Periodic minorants for the fluxonium potential 0.25φ² − 2 cos φ − cos 2φ

A Josephson junction shunted by an inductor, at zero flux, has H = 4n² + V in units of its charging energy, with V = 0.25φ² − 2 cos φ − cos 2φ. Here n = −i d/dφ, and φ runs over the whole line. Bound the two lowest levels, E₀ and E₁.

Bounds, including those on π² and E₁ − E₀, are rounded outwards (lower ones down, upper ones up). Gaps come from the printed numbers.

Replacing the cosines by −3 leaves an oscillator of frequency 2, so E₀ ≥ −2.00 and E₁ ≥ 0. To do better, take a whole number M, put z = cos(φ/M), and keep the first J of the positive terms in φ² = M²[2(1 − z) + (1/3)(1 − z)² + (4/45)(1 − z)³ + …], for |φ| ≤ πM. Neumann cuts at ±πM only lower the levels, so in each parity the lesser of the inner level and the least V outside is a lower bound. With M = 3, V > 19.05 outside, as π² > 9.8, and J = 1 gives V ≥ −32z⁶ + 48z⁴ − 8z³ − 18z² + 1.5z + 5.5 inside. The inner problem's lowest even and odd states ψ have the sign of a factor G, so μₜ = ∫zᵗGψ dφ are moments of a positive measure (Handy and Bessis). Write (H − E)Gh(z) = GR, with primes for d/dz. Then ∫GRψ dφ = 0 is their recursion.
For E₀, with G = 1 and μ₀ = 1:
  R = ((4/9)z² − 4/9)h″ + (4/9)zh′ + (−32z⁶ + 48z⁴ − 8z³ − 18z² + 1.5z + 5.5 − E)h
  −32μₜ₊₆ + 48μₜ₊₄ − 8μₜ₊₃ − 18μₜ₊₂ + 1.5μₜ₊₁ + [(1/18)(8t² + 99) − E]μₜ − (4/9)t(t − 1)μₜ₋₂ = 0
  μ₆ = (11 − 2E + 3μ₁ − 36μ₂ − 16μ₃ + 96μ₄)/64
  μ₇ = (107μ₁ − 18Eμ₁ + 27μ₂ − 324μ₃ − 144μ₄ + 864μ₅)/576
  μ₈ = (265 − 54E + 81μ₁ − 710μ₂ − 36Eμ₂ − 378μ₃ + 1944μ₄ − 288μ₅)/1152
At E = −0.3,
  h = z⁸ − 2z⁶ + z⁵ + 0.9z⁴ − 0.8z³ + 0.5z² − 0.22z + 0.11
  h′ = 8z⁷ − 12z⁵ + 5z⁴ + 3.6z³ − 2.4z² + z − 0.22
  h″ = 56z⁶ − 60z⁴ + 20z³ + 10.8z² − 4.8z + 1
  R = −32z¹⁴ + 112z¹² − 40z¹¹ − 142.8z¹⁰ + 91.1z⁹ + (805/9)z⁸ − 59.56z⁷ − (25339/450)z⁶ + (16291/900)z⁵ + (5269/150)z⁴ − (11609/900)z³ − (2989/900)z² + (8321/9000)z + 871/4500
R is positive for −1 < z < 1. As h > 0 too, the local energy E + R/h exceeds E, and E₀ > −0.3 (Barta).
For E₁, with G = sin(φ/6) and μ₀ = 1:
  R = ((4/9)z² − 4/9)h″ + ((8/9)z + 4/9)h′ + (−32z⁶ + 48z⁴ − 8z³ − 18z² + 1.5z + 101/18 − E)h
  −32μₜ₊₆ + 48μₜ₊₄ − 8μₜ₊₃ − 18μₜ₊₂ + 1.5μₜ₊₁ + [(1/18)(8t² + 8t + 101) − E]μₜ + (4/9)tμₜ₋₁ − (4/9)t(t − 1)μₜ₋₂ = 0
  μ₆ = (101 − 18E + 27μ₁ − 324μ₂ − 144μ₃ + 864μ₄)/576
  μ₇ = (8 + 117μ₁ − 18Eμ₁ + 27μ₂ − 324μ₃ − 144μ₄ + 864μ₅)/576
  μ₈ = (271 − 54E + 113μ₁ − 674μ₂ − 36Eμ₂ − 378μ₃ + 1944μ₄ − 288μ₅)/1152
At E = 2.4,
  h = z⁶ − z⁴ + 0.8z² − 0.24z + 0.27
  h′ = 6z⁵ − 4z³ + 1.6z − 0.24
  h″ = 30z⁴ − 12z² + 1.6
  R = −32z¹² + 80z¹⁰ − 8z⁹ − 91.6z⁸ + 17.18z⁷ + (31337/450)z⁶ − (2513/150)z⁵ − (3743/150)z⁴ + (356/225)z³ + (2167/450)z² + (1189/9000)z + 443/9000
R is positive for −1 < z < 1, with minimum 0.048 at z ≈ −0.0138. Also h > 0, so E₁ > 2.4.

The table has the best bounds found for other M and J too, each with an exactly checked h. Diagonalization guides the choice of M, E and the highest moment, and the times leave out the lower orders run first. The gap is from E₀'s lower bound to its best upper bound, which is given below, relative to E₁ − E₀ ≈ 3.92.

M | J | highest moment in either parity | E₀ ≥ | E₁ ≥ | gap | seconds
3 | 1 | 24 | −0.1501 | 3.64 | 0.0021 | 0.6
3 | 2 | 32 | −0.14255 | 3.752 | 2.0×10⁻⁴ | 0.9
4 | 1 | 32 | −0.1465 | 3.706 | 0.0012 | 1
4 | 3 | 40 | −0.141798 | 3.7739 | 6.7×10⁻⁶ | 2
5 | 4 | 48 | −0.14177264 | 3.775161 | 1.9×10⁻⁷ | 5
6 | 8 | 56 | −0.141771923 | 3.77521708 | 1.1×10⁻⁸ | 10

For M = 4 and J = 3 the potential is (−5760z⁸ + 11520z⁶ − 7920z⁴ − 16z³ + 2268z² − 528z + 301)/45. Moments up to z⁸, z¹², z¹⁶, z²⁰, z²⁴, z³² and z⁴⁰ give E₀ ≥ −3.1, −1.08, −0.34, −0.169, −0.1445, −0.141811 and −0.141798.

From above, a Gaussian of variance v, and φ times it, have the energies
  1/v + 0.25v − 2 exp(−0.5v) − exp(−2v)
  3/v + 0.75v − 2(1 − v) exp(−0.5v) − (1 − 4v) exp(−2v)

oscillator states of each parity | v | E₀ ≤ | E₁ ≤
1 | 1 | −0.098 | 4.16
4 | 1 | −0.1404 | 3.789
12 | 1 | −0.141771826 | 3.77521736
45 | 0.8 | −0.141771880 | 3.77521732

So the best bounds put the transition energy E₁ − E₀ in [3.916988960, 3.916989243].